Weighted cluster bounds for the extended Hubbard model of poly(2,5-cyclopentadienonylene ethynylene)

An infinite chain of C7H2O units is modelled by one π orbital on each of the sites A, B, C, D, E, G, L (carbon); F (carbonyl oxygen). Each cell's bonds, with the far end's cell offset in brackets, are of six types:
  α: G–L, with t = 3
  β: A–B, C–D, with t = 2.6
  γ: E–F, with t = 2.6
  δ: A–E, D–E, with t = 2.2
  ζ: B–C, with t = 2.2
  θ: D–G, L–A(1), with t = 2.2
Coordination numbers are 3 for A, D and E, 2 for B, C, G and L, and 1 for F.

  H = Σ_bonds [−t T_ij + V q_i q_j] + Σ_sites [(U/2) q_i² + ε q_i],

with T_ij = Σ_σ (c†_iσ c_jσ + h.c.) and q_i = n_i − 1. Here V = 1.5 and U = 6; ε = 0 on A, B, C, D, E, G and L; ε = −2.4 on F. Energies are in eV. There is n = 1 electron per site, and e is the ground-state energy per site. How well do clusters of 2 to 7 sites bound e from below?

Bounds are rounded outwards (lower ones down, upper ones up), and levels are rounded down unless marked “about”. Unless stated otherwise, gaps and percentages come from the printed numbers.

Single bonds. Sharing each site's terms equally among its bonds writes H − μ Σ q_i, with μ = −3, as a sum of two-site operators h.
  α, 1 per cell (1 = G, 2 = L): h = −3 T_12 + 1.5 q_1 q_2 + 1.5(q_1² + q_2²) + 1.5(q_1 + q_2). Its lowest level, with two electrons, is 0.75 − 0.75√65 ≥ −5.2967.
  β, 2 per cell (1 = A, 2 = B): h = −2.6 T_12 + 1.5 q_1 q_2 + q_1² + 1.5 q_2² + q_1 + 1.5 q_2. Its lowest level, with two electrons, is −4.7438.
  γ, 1 per cell (1 = E, 2 = F): h = −2.6 T_12 + 1.5 q_1 q_2 + q_1² + 3 q_2² + q_1 + 0.6 q_2. Its lowest level, with two electrons, is −4.1075.
  δ, 2 per cell (1 = A, 2 = E): h = −2.2 T_12 + 1.5 q_1 q_2 + (q_1² + q_2²) + (q_1 + q_2). Its lowest level, with two electrons, is −4.1571.
  ζ, 1 per cell (1 = B, 2 = C): h = −2.2 T_12 + 1.5 q_1 q_2 + 1.5(q_1² + q_2²) + 1.5(q_1 + q_2). Its lowest level, with two electrons, is −3.7135.
  θ, 2 per cell (1 = D, 2 = G): h = −2.2 T_12 + 1.5 q_1 q_2 + q_1² + 1.5 q_2² + q_1 + 1.5 q_2. Its lowest level, with two electrons, is −3.9508.
A cell has ⟨Σ q_i⟩ = 0, so e ≥ [−5.2967 + 2 × (−4.7438) − 4.1075 + 2 × (−4.1571) − 3.7135 + 2 × (−3.9508)]/8 ≥ −4.8527.

Upper bounds come from trial states. Uncorrelated sites, filled at random so as to minimize just the on-site terms, have energy 0. A Hartree–Fock state (local spins up to 0.17, hardly any net spin) gives e ≤ −2.0975. Matrix-product states of bond dimension 16, 40 and 100 give e ≤ −2.2311, −2.2622 and −2.2655. A gap is the distance from a lower bound to −2.2655, relative to the energy 2.2655 gained over the uncorrelated sites.

Anderson's clusters. Averaging a ground state over the lattice's symmetries keeps its energy and gives equivalent terms equal means. The equivalent sites are A ~ D, B ~ C and G ~ L. So if a cluster operator h has the same total coefficient, for each type of term, as one cell of H − μ Σ q_i, then 8e = ⟨h⟩, which is at least the lowest level λ of h over all sectors of particle number and Sᶻ. Each bound has its own best μ, and a cluster's means refer to a mixture of the lowest states of h with the right density. Several clusters (I, II, …) may share h, and then their λ add. In equal sharing, each of them counts once for every symmetric copy that it has per cell. The table gives the lower bound on e when each total is shared equally, and when the shares are optimized. Sites are named by position, so B1 is site B of cell 1.
row | sites | shape | bonds | largest sector | equal weights | optimized | gap | seconds
(a) | D0 G0 L0; A0 B0 E0; A0 E0 F0; A0 B0 C0 | path; path; path; path | 1α 1θ; 1β 1δ; 1γ 1δ; 1β 1ζ | 9 | −3.2372 | −3.0302 | 34% | 0.3
(b) | D0 G0 L0; A0 B0 C0; A0 E0 F0 | path; path; path | 1α 1θ; 1β 1ζ; 1γ 1δ | 9 | −3.4793 | −3.2519 | 44% | 0.2
(c) | C0 D0 E0 G0; A0 D0 E0 F0; C0 D0 G0 L0; A0 B0 C0 D0 | star; star; path; path | 1β 1δ 1θ; 1γ 2δ; 1α 1β 1θ; 2β 1ζ | 36 | −2.9477 | −2.6192 | 16% | 0.9
(d) | C0 D0 E0 G0; A0 D0 E0 F0; A0 B0 C0 D0; D0 G0 L0 A1 | star; star; path; path | 1β 1δ 1θ; 1γ 2δ; 2β 1ζ; 1α 2θ | 36 | −2.8635 | −2.6105 | 15% | 0.7
(e) | C0 D0 E0 G0 L0; A0 B0 C0 E0 F0; A0 B0 C0 D0 E0 | tree; path; 5-ring | 1α 1β 1δ 1θ; 1β 1γ 1δ 1ζ; 2β 2δ 1ζ | 100 | −2.7609 | −2.5959 | 15% | 1
(f) | C0 D0 E0 F0 G0 L0; A0 B0 C0 D0 E0 F0 | tree; 5-ring, one dangling site | 1α 1β 1γ 1δ 1θ; 2β 1γ 2δ 1ζ | 400 | −2.6111 | −2.5022 | 10% | 2
(g) | B0 C0 D0 E0 G0 L0; A0 B0 C0 D0 E0 F0 | tree; 5-ring, one dangling site | 1α 1β 1δ 1ζ 1θ; 2β 1γ 2δ 1ζ | 400 | −2.7290 | −2.4639 | 8.8% | 2
(h) | B0 C0 D0 E0 F0 G0 L0; A0 B0 C0 D0 E0 G0 L0 | tree; 5-ring, two dangling sites | 1α 1β 1γ 1δ 1ζ 1θ; 1α 2β 2δ 1ζ 1θ | 1225 | −2.5911 | −2.4498 | 8.1% | 7
(i) | B0 C0 D0 E0 F0 G0 L0; A0 B0 C0 D0 E0 F0 G0 | tree; 5-ring, two dangling sites | 1α 1β 1γ 1δ 1ζ 1θ; 2β 1γ 2δ 1ζ 1θ | 1225 | −2.6162 | −2.4230 | 7.0% | 7
With equal weights (i) loses to some smaller cluster. Optimized, (f) with 6 sites beats every equal-weight row.

Number the sites as listed, from 1. Row (b) has bonds α 23, θ 12 in I, β 12, ζ 23 in II and γ 23, δ 12 in III. In its certificate, at μ = −0.03, h is the sum over rows of the coefficient times the average of the operators.
operators | equal share | mean at equal shares (uncertified) | optimized coefficient, rounded
q_i² on A and D, total 6:
  I: q_1² | 1/3 | 0.42 | 1.53
  II: q_1² | 1/3 | 0.45 | 1.9
  III: q_1² | 1/3 | 0.43 | 2.57
q_i² on B and C, total 6:
  II: q_2² | 1/2 | 0.46 | 5.96
  II: q_3² | 1/2 | 0.06 | 0.04
q_i² on G and L, total 6:
  I: q_2² | 1/2 | 0.45 | 6.06
  I: q_3² | 1/2 | 0.13 | −0.06
q_i on A and D, total 0.06:
  I: q_1 | 1/3 | 0.01 | 0.13
  II: q_1 | 1/3 | 0.01 | 0.22
  III: q_1 | 1/3 | −0.03 | −0.29
q_i on B and C, total 0.06:
  II: q_2 | 1/2 | −0.01 | 0.09
  II: q_3 | 1/2 | −0.002 | −0.03
q_i on G and L, total 0.06:
  I: q_2 | 1/2 | −0.01 | 0.09
  I: q_3 | 1/2 | −0.003 | −0.03
The terms that leave no choice add −3 T_23 − 4.4 T_12 + 1.5 q_2 q_3 + 3 q_1 q_2 on I; −5.2 T_12 − 2.2 T_23 + 3 q_1 q_2 + 1.5 q_2 q_3 on II; −2.6 T_23 − 4.4 T_12 + 3 q_2² + 3 q_3² + 1.5 q_2 q_3 + 3 q_1 q_2 − 2.37 q_3 + 0.03 q_2 on III.
With 0, 1, 2, … electrons the lowest levels are about 11.84, −1.54, −8.449, −8.444, −8.434, −1.34, 12.22 on I; 12.12, −1.63, −9.024, −9.018, −9.012, −1.31, 12.68 on II; 15.70, 3.73, −5.01, −8.553, −8.41, −0.97, 10.44 on III. The proved minima give e ≥ [−8.4488 − 9.0239 − 8.5526]/8 ≥ −3.2532. A separate certificate, not shown, has less rounded coefficients, and its own minima over all particle numbers give −3.2519. Equal weights let ⟨q_2²⟩ in II exceed ⟨q_3²⟩ in II by 0.40, and the optimum brings both to about 0.40.

Reweighting (b) gains 0.2274, or 19% of its gap at equal weights. By the unrounded bounds of separate runs, reweighting only q_i² gives over 99% of that gain and only q_i gives under 1%.

The gap 0.9864 of (b) splits among the terms of H by the difference of their uncertified means:
term | coefficient per site | mean in the bound | in the best trial state | part of the gap
T_ij on α bonds | −0.375 | 1.027 | 1.643 | −0.231
T_ij on β bonds | −0.65 | 1.832 | 1.532 | 0.195
T_ij on γ bonds | −0.325 | 0.755 | 1.667 | −0.296
T_ij on δ bonds | −0.55 | 1.815 | 0.560 | 0.690
T_ij on ζ bonds | −0.275 | 0.681 | 0.720 | −0.011
T_ij on θ bonds | −0.55 | 1.662 | 0.706 | 0.526
q_i² on A and D | 0.75 | 0.408 | 0.371 | −0.028
q_i² on B and C | 0.75 | 0.401 | 0.348 | −0.040
q_i² on E | 0.375 | 0.442 | 0.389 | −0.020
q_i² on F | 0.375 | 0.120 | 0.343 | 0.084
q_i² on G and L | 0.75 | 0.403 | 0.364 | −0.029
q_i q_j on α bonds | 0.1875 | −0.139 | −0.263 | −0.023
q_i q_j on β bonds | 0.375 | −0.351 | −0.228 | 0.046
q_i q_j on γ bonds | 0.1875 | −0.077 | −0.292 | −0.040
q_i q_j on δ bonds | 0.375 | −0.365 | −0.062 | 0.114
q_i q_j on ζ bonds | 0.1875 | −0.081 | −0.079 | 0.0004
q_i q_j on θ bonds | 0.375 | −0.294 | −0.077 | 0.081
q_i on F | −0.3 | 0.056 | 0.161 | −0.032

Result: −2.4230 ≤ e ≤ −2.2655 eV, a gap of 7.0%. The lower bound comes from row (i), by a separate certificate that is not shown. The best mean-field energy found, −2.0975, is too high by 0.1680 to 0.3255.